Lowest energy at 5 flux quanta per cell in a rectangular lattice with plane group pm

A spinless charge in the infinite plane has H = (−i∇ − A)² + V, with

V = 0.05 C₁ − 0.1 C₂ + 0.2 C₃
C₁ = cos y
C₂ = sin y
C₃ = cos x sin y

The coordinates are the phases bᵢ·r of the cell's reciprocal basis, so ∇² = ∂x² + 1.5∂y², with energies in units of ħ²b₁²/2m. Reciprocal vectors G = (h, j) have integer entries, and |G|² = h² + 1.5j². Lengths are in units of 1/b₁. The field B = curl A is uniform, and B times the cell's area is 2π × 5. Bound the bottom E₀ of the spectrum.

Bounds are rounded outwards (lower ones down, upper ones up) unless marked ≈, and the factors exp(−X/2) and √(1 − exp(−X)) below are rounded up. Percentages come from the printed numbers.

The cell's area is 4π²/√1.5, so B ≈ 0.974621002, and without V the Landau levels are (2n + 1)B. Term by term V ≥ −(0.05×1 + 0.1×1 + 0.2×1) = −0.35, and subdividing the cell proves V ≥ v = −0.305. Hence E₀ ≥ B + v ≥ 0.669. By the diamagnetic inequality, E₀ is also at least its value with no field, which plane waves put above −0.009. To mix the two, let K = (−i∇ − A)² ≥ B and write H = 0.9K + (0.1K + V). The bracket is at least the bottom of −0.1∇² + V, which plane waves put above −0.090. So E₀ ≥ 0.9B − 0.090 ≥ 0.787, better than either.

Let P project on the lowest Landau level. It turns a wave exp(iG·r) into exp(−X/2) times a unitary, with X = |G|²/2B. These are the waves of V and V²:

wave | G² | sum of coefficients' sizes ≤ | X | exp(−X/2) ≤
C₁ | 1.5 | 1 | 0.770 | 0.681
C₂ | 1.5 | 1 | 0.770 | 0.681
C₃ | 2.5 | 1 | 1.283 | 0.527
C₄ = cos x | 1 | 1 | 0.513 | 0.774
C₅ = cos 2x | 4 | 1 | 2.05 | 0.359
C₆ = cos 2y | 6 | 1 | 3.08 | 0.215
C₇ = sin 2y | 6 | 1 | 3.08 | 0.215
C₈ = cos x cos 2y | 7 | 1 | 3.59 | 0.167
C₉ = cos x sin 2y | 7 | 1 | 3.59 | 0.167
C₁₀ = cos 2x cos 2y | 10 | 1 | 5.13 | 0.077

So ‖PVP‖ ≤ 0.05×0.681 + 0.1×0.681 + 0.2×0.527 = 0.20755. Each wave leaks out of the level with amplitude √(1 − exp(−X)), so the squared coupling to higher levels is at most (0.05×0.733 + 0.1×0.733 + 0.2×0.851)² ≤ 0.0785. It's also at most ‖PV²P‖, and
V² = 0.01625 − 0.02 C₄ + 0.01 C₅ − 0.01375 C₆ − 0.005 C₇ + 0.02 C₈ + 0.01 C₉ − 0.01 C₁₀
makes that at most 0.01625 + 0.02×0.774 + 0.01×0.359 + 0.01375×0.215 + 0.005×0.215 + 0.02×0.167 + 0.01×0.167 + 0.01×0.077 ≤ 0.0452. The two blocks of H are at least B − 0.20755 ≥ 0.7670 and 3B + v ≥ 2.6188. The 2×2 matrix with that diagonal and squared coupling 0.0452 gives E₀ ≥ 0.742, which is no improvement. From above, the level's Gaussian state damps each wave by exp(−X). Centred at (1, 1/2)π, where C₁ ≈ 0, C₂ ≈ 1.00 and C₃ ≈ −1.00, it gives E₀ ≤ 0.873.

The unitaries for (1, 0) and (0, 1) commute up to exp(±2πi × 1/5), so they reduce to 5×5 clock and shift matrices, times phases exp(iθ₁) and exp(iθ₂). Now let P keep N levels. At each θ, Ritz's method gives an upper bound. Any E < (2N + 1)B + v is a lower one if no eigenvalue falls below it on subtracting [PV²P − (PVP)²]/[(2N + 1)B + v − E] (Schur). The best state's energy is stationary in θ, so a grid of half-spacing δ misses it by at most ½Σ|V(G)|(|h| + |j|)²δ² ≈ 0.456δ², an allowance that the lower bounds include.

N | (2N + 1)B + v | E₀ ≥ | E₀ ≤ | width/(B − E₀) | allowance for θ | time
1 | 2.62 | 0.8515 | 0.8602 | 7.2% | 6.2×10⁻⁵ | 1.4 s
2 | 4.57 | 0.8539 | 0.8558 | 1.6% | 6.2×10⁻⁵ | 1.0 s
4 | 8.47 | 0.85425 | 0.85437 | 0.10% | 6.2×10⁻⁵ | 1.5 s
8 | 16.26 | 0.854260 | 0.854322 | 0.052% | 6.2×10⁻⁵ | 2.8 s

So 0.854260 ≤ E₀ ≤ 0.854322, and the lattice lowers the energy by between 0.120299 and 0.120362. The lowest level's upper bound alone finds 95% of the proved 0.120299. At other fields:

flux quanta | B | E₀ | B − E₀
0 | 0 | [−0.009, −0.008] | [0.008, 0.009]
3 | 0.5848 | [0.505, 0.506] | [0.078, 0.080]
5 | 0.974621002 | [0.854260, 0.854322] | [0.120299, 0.120362]
10 | 1.9492 | [1.764, 1.766] | [0.183, 0.186]